Two qubits with XY exchange, and two modes with transverse and bond coupling

With Pauli matrices X, Y, Z and untruncated oscillators a and b, in units of a's quantum,
H = 1.5(Z₁ + Z₂) + 0.25(X₁X₂ + Y₁Y₂) + a†a + b†b + 0.4X₂(a + a†) + 0.15(X₁X₂ + Y₁Y₂)(b + b†).
Bound the ground energy E from below, by sums of squares and by constraints on the ground state's moments.

Bounds are rounded outwards (lower ones down, upper ones up). Gaps and percentages come from the printed numbers, unless stated otherwise.

H is real and commutes with Z₁Z₂(−1)^(a†a). A Ritz state with up to 6 quanta gives E ≤ −3.04214123, which is S ≈ 0.0421 below the uncoupled level at −3.000. Dropping the squares A†A with A = 0.4X₂ + a and A†A with A = 0.15(X₁X₂ + Y₁Y₂) + b leaves −0.205 + 1.5(Z₁ + Z₂) + 0.25(X₁X₂ + Y₁Y₂) + 0.045Z₁Z₂, so E ≥ −3.1600, a gap of 2.8 S.

Any other squares A†A may be dropped too, if what remains acts on the qubits alone. Letting A combine a, a†, b, b† and qubit operators of the same symmetry gives −3.0437, closing 99% of that gap. Further terms in A, the best pair first, with the runners-up in brackets:
Z₁Z₂a and Z₁Z₂a†: −3.04295, 99% closed (in their place, the pair with Z₂a would reach about −3.04295 and that with Z₂b −3.04297).
Z₂b and Z₂b†: −3.04227, 99.9% closed (in their place, the pair with Z₁Z₂b would reach about −3.04227 and that with X₁b −3.04239).

Pruned and rounded, such a certificate is H = R + Σ Qᵢⱼvᵢ†vⱼ, with Q positive semidefinite and given by its lower triangle:
v = (X₂, iY₂, a, a†),
Q = [0.736; −0.706, 0.689; 0.254, −0.146, 0.968; 0.146, −0.146, 0, 0.032].
v = (X₁X₂, Y₁Y₂, b),
Q = [0.023; 0.023, 0.023; 0.15, 0.15, 1].
Expanding reproduces H's terms with oscillators, here up to adjoints:
X₂a: 0.254 + 0.146 = 0.4
X₁X₂b: 0.15
Y₁Y₂b: 0.15
a†a: 0.968 + 0.032 = 1
b†b: 1
iY₂a: 0.146 − 0.146 = 0
What remains is R = −1.503 + 1.5Z₁ + 0.088Z₂ + 0.25(X₁X₂ + Y₁Y₂) + 0.046Z₁Z₂, whose lowest eigenvalue gives E ≥ −3.047. This short version closes 96% of the first gap.

Allowing every A that is linear in the oscillators is the same as minimizing ⟨H⟩ over moments of degree 2 with all ⟨A†A⟩ ≥ 0, and gives −3.042155. An eigenstate also has ⟨[H, O]⟩ = 0, which that optimum violates. Of the most violated cases, these four gain most, with shares from unrounded bounds:
[H, X₁X₂a²] = −0.8X₁a − 2X₁X₂a² + 3i(X₁Y₂a² + Y₁X₂a²) has the mean −0.0092. Imposed alone, it closes 44% of what is left.
[H, X₁Z₂a] = −0.4iX₁Y₂ − 0.5iY₂a − X₁Z₂a + 3iY₁Z₂a − 0.3i(Y₂ab + Y₂b†a) − 0.8i(X₁Y₂a² + X₁Y₂a†a) has the mean 9.7e-4. Imposed alone, it closes 1.8% of what is left.
[H, iY₁a] = −0.4iY₁X₂ + 3X₁a − iY₁a − 0.5Z₁X₂a − 0.3(Z₁X₂ab + Z₁X₂b†a) has the mean −9.7e-4. Imposed alone, it closes 1.6% of what is left.
[H, X₁a] = −0.4X₁X₂ − X₁a + 3iY₁a − 0.5iZ₁Y₂a − 0.3i(Z₁Y₂ab + Z₁Y₂b†a) has the mean 9.1e-4. Imposed alone, it closes 1.6% of what is left.
A ground state has ⟨O†[H, O]⟩ ≥ 0 as well, since O cannot lower its energy. The cases that limit the fourth moments are
O = a²: ⟨0.8X₂a†²a + 2a†²a²⟩ ≤ 0.
O = ab: ⟨0.4X₂a†b†b + 0.15(X₁X₂a†b†a + Y₁Y₂a†b†a) + 2a†b†ab⟩ ≤ 0.
O = b²: ⟨0.3(X₁X₂b†²b + Y₁Y₂b†²b) + 2b†²b²⟩ ≤ 0.

In the table O runs over the products whose commutator fits the degree, and ⟨Oᵢ†[H, Oⱼ]⟩ is a positive matrix.
constraints | moments | lower bound | gap/S | time
degree 2: squares | 65 | −3.042155 | 3.3e-4 | 20 ms
and [H, O] | 65 | −3.0421442 | 7.1e-5 | 20 ms
and O†[H, O] | 65 | −3.0421442 | 7.1e-5 | 40 ms
degree 4: squares alone | 291 | −3.042155 | 3.3e-4 | 0.2 s
and O†[H, O] for O = a², ab, b² | 291 | −3.04214125 | 4.8e-7 | 0.2 s
and [H, O] | 291 | −3.04214125* | 4.8e-7 | 0.2 s
and O†[H, O] | 291 | −3.04214125* | 4.8e-7 | 0.4 s
*Proved, but the solver was too inaccurate to tell whether these constraints give more.
Squares of degree 4 alone gain nothing, as their quartic terms cannot cancel. The solver's residuals are bounded with the ground state's ‖aᵏψ‖ ≤ 0.4ᵏ and ‖bᵏψ‖ ≤ 0.3ᵏ, which follow from taking those powers for O. Maximizing ⟨H⟩ under the last row's constraints gives E ≤ −3.0421412 with no trial state.

With ⟨H⟩ held below the Ritz bound, the sixth row encloses these moments of the equal mixture of ground states:
moment | first row's optimum (uncertified) | proved
⟨Z₁⟩ | −1.000 | [−0.9996, −0.9995]
⟨Z₂⟩ | −0.978 | [−0.9781, −0.9780]
⟨X₁X₂⟩ | −0.005 | [−0.0047, −0.0046]
⟨Y₁Y₂⟩ | −0.001 | [−0.0010, −0.0009]
⟨X₂a⟩ | −0.109 | [−0.1088, −0.1087]
⟨X₁X₂b⟩ | −0.001 | [−0.0011, −0.0010]
⟨Y₁Y₂b⟩ | −4e-4 | [−0.0004, −0.0003]
⟨a²⟩ | 0.044 | [0.0435, 0.0436]
⟨a†a⟩ | 0.013 | [0.0130, 0.0131]